A donor with three different masses

The masses along x, y and z are 1, 1.25 and 5/3. In effective atomic units H = ½p_x² + 0.4p_y² + 0.3p_z² − 1/r. Enclose E, the second level with even parity under x → −x, even parity under y → −y and even parity under z → −z, in the 3D continuum.

Bounds are rounded outwards (lower ones down, upper ones up), and each ε up to which W ≥ 0 is proved is rounded down. Gaps and percentages come from the printed numbers.

Lowering every inverse mass to 0.6 leaves a Coulomb level with n = 2, so E ≥ −1/(2·0.6·2²) ≥ −0.2084.

To prove E ≥ ε, show that H − ε has at most one negative eigenvalue. For a share t of the kinetic energy, write H − ε = [t(p² + λ²)/2 − 1/r] + W. The bracket is diagonal in the Sturmians, which are Coulomb functions with the common exponent λ and ⟨1/r⟩ = 1. Its entries are tλn − 1, with n = radial nodes + ℓ + 1, so only the first few are negative. W is a sum of squares ‖Xψ‖². Projecting each Xψ on a few Sturmians can only lower it, and leaves a finite matrix (Bazley–Fox).

Take t = 0.6, λ = 0.77 and ε = −0.1779, so that W = 0.2p_x² + 0.1p_y² + 0.00003. Drop the last term, which is positive. Let c₁ to c₈ be ψ's coefficients on (nℓ, abs(m)) = (1s, 0), (2s, 0), (3s, 0), (3d, 2), (3d, 0), (4s, 0), (4d, 2), (4d, 0). The bracket is nonnegative on all others, and on these it gives
  −0.538c₁² − 0.076c₂² + 0.386c₃² + 0.386c₄² + 0.386c₅² + 0.848c₆² + 0.848c₇² + 0.848c₈².
Projected on n ≤ 3, the term in p_x² adds
  0.04620(c₁ + (√2/3)c₂ − (√3/3)c₃ − √2 c₄ + (√6/3)c₅ − (1/3)c₆ − (√3/3)c₇ + (1/3)c₈)²
  + 0.05133(c₂ − (√2/2)c₆ − (√6/2)c₇ + (√2/2)c₈)².
The term in p_y² adds
  0.02310(c₁ + (√2/3)c₂ − (√3/3)c₃ + √2 c₄ + (√6/3)c₅ − (1/3)c₆ + (√3/3)c₇ + (1/3)c₈)²
  + 0.02567(c₂ − (√2/2)c₆ + (√6/2)c₇ + (√2/2)c₈)².
The sum has the diagonal −0.469, 0.0164, 0.409, 0.525, 0.432, 0.894, 0.987, 0.894. Eliminating c₈ down to c₁ gives the pivots 0.894, 0.986, 0.891, 0.431, 0.520, 0.406, 0.0041, −0.624. With only one negative pivot, E ≥ −0.1779.

Now every square is projected on n ≤ N + 1 and ℓ ≤ max ℓ + 1. The upper bound is Rayleigh–Ritz's on n ≤ N, with its own λ, and both are checked in interval arithmetic.
N | max ℓ | functions | λ | t | lower | upper | gap/binding | seconds, given λ
2 | 1 | 2 | 0.75 | 0.6 | −0.178 | −0.1558 | 0.14 | 0.03
3 | 2 | 5 | 0.75 | 0.59 | −0.1698 | −0.1571 | 0.079 | 0.03
5 | 4 | 14 | 0.75 | 0.58 | −0.1634 | −0.15971 | 0.023 | 0.03
7 | 6 | 30 | 0.75 | 0.57 | −0.1617 | −0.16004 | 0.010 | 0.03
10 | 9 | 70 | 0.75 | 0.57 | −0.16071 | −0.160093 | 0.0039 | 0.04
14 | 10 | 154 | 0.75 | 0.57 | −0.16035 | −0.160100 | 0.0016 | 0.07
20 | 12 | 336 | 0.75 | 0.56 | −0.160201 | −0.160102 | 6.2e-4 | 0.2
28 | 15 | 672 | 0.75 | 0.56 | −0.160141 | −0.160102 | 2.4e-4 | 0.9
The binding energy obeys 0.160102 ≤ −E ≤ 0.160141, and relative gaps use its lower end. The earlier lower bounds fall short of the best upper one by 30% (heaviest mass) and 11% (the worked projection).

At N = 14 and ε = −0.16035, W = 0.215p_x² + 0.115p_y² + 0.015p_z² + 0.0000375. Without the term in p_x², the bound is −0.193; without p_y², the bound is −0.180; without p_z², the bound is −0.1633.

Keeping only the lowest angular momenta, at N = 14 and the same λ, with t searched afresh:
max ℓ | its weight in ψ at N = 28 (uncertified) | lower | upper
0 | 0.9904 | −0.1617 | −0.1562
2 | 0.0094 | −0.16037 | −0.16000
4 | 1.4e-4 | −0.16035 | −0.160099
6 | 2.0e-6 | −0.16035 | −0.160100
8 | 2.5e-8 | −0.16035 | −0.160100

At N = 14 and λ = 0.75, a small t leaves more Sturmians with tλn < 1, and a large t makes W ≥ 0 fail sooner:
t | 1/(tλ) | W ≥ 0 is proved up to ε = | lower
0.06 | 22.2 | −0.0169 | none found
0.1 | 13.3 | −0.0282 | −0.56
0.3 | 4.44 | −0.0844 | −0.1615
0.57 | 2.34 | −0.16032 | −0.16035
0.58 | 2.30 | −0.16313 | −0.16313

The best Ritz function's moments (uncertified) are ⟨1/r⟩ ≈ 0.320, ⟨x²⟩ ≈ 8.91, ⟨y²⟩ ≈ 8.42, ⟨z²⟩ ≈ 8.21, ⟨p_x²⟩ ≈ 0.104, ⟨p_y²⟩ ≈ 0.131 and ⟨p_z²⟩ ≈ 0.185.

Other levels, bounded the same way:
sector | level | lower | upper | level − E ≥ | ≤
even in x, even in y, odd in z | 1 | −0.17622 | −0.17619 | −0.01612 | −0.01604
even in x, odd in y, even in z | 1 | −0.15755 | −0.15753 | 0.00255 | 0.00262
even in x, odd in y, odd in z | 1 | −0.07558 | −0.07557 | 0.08452 | 0.08458
even in x, even in y, even in z | 1 | −0.63475 | −0.63468 | −0.47465 | −0.47453

Varying the mass along z:
mass along z | binding at least | at most
0.5 | 0.10749 | 0.10755
7/6 | 0.14182 | 0.14185
5/3 | 0.16010 | 0.16015
7/3 | 0.18041 | 0.18051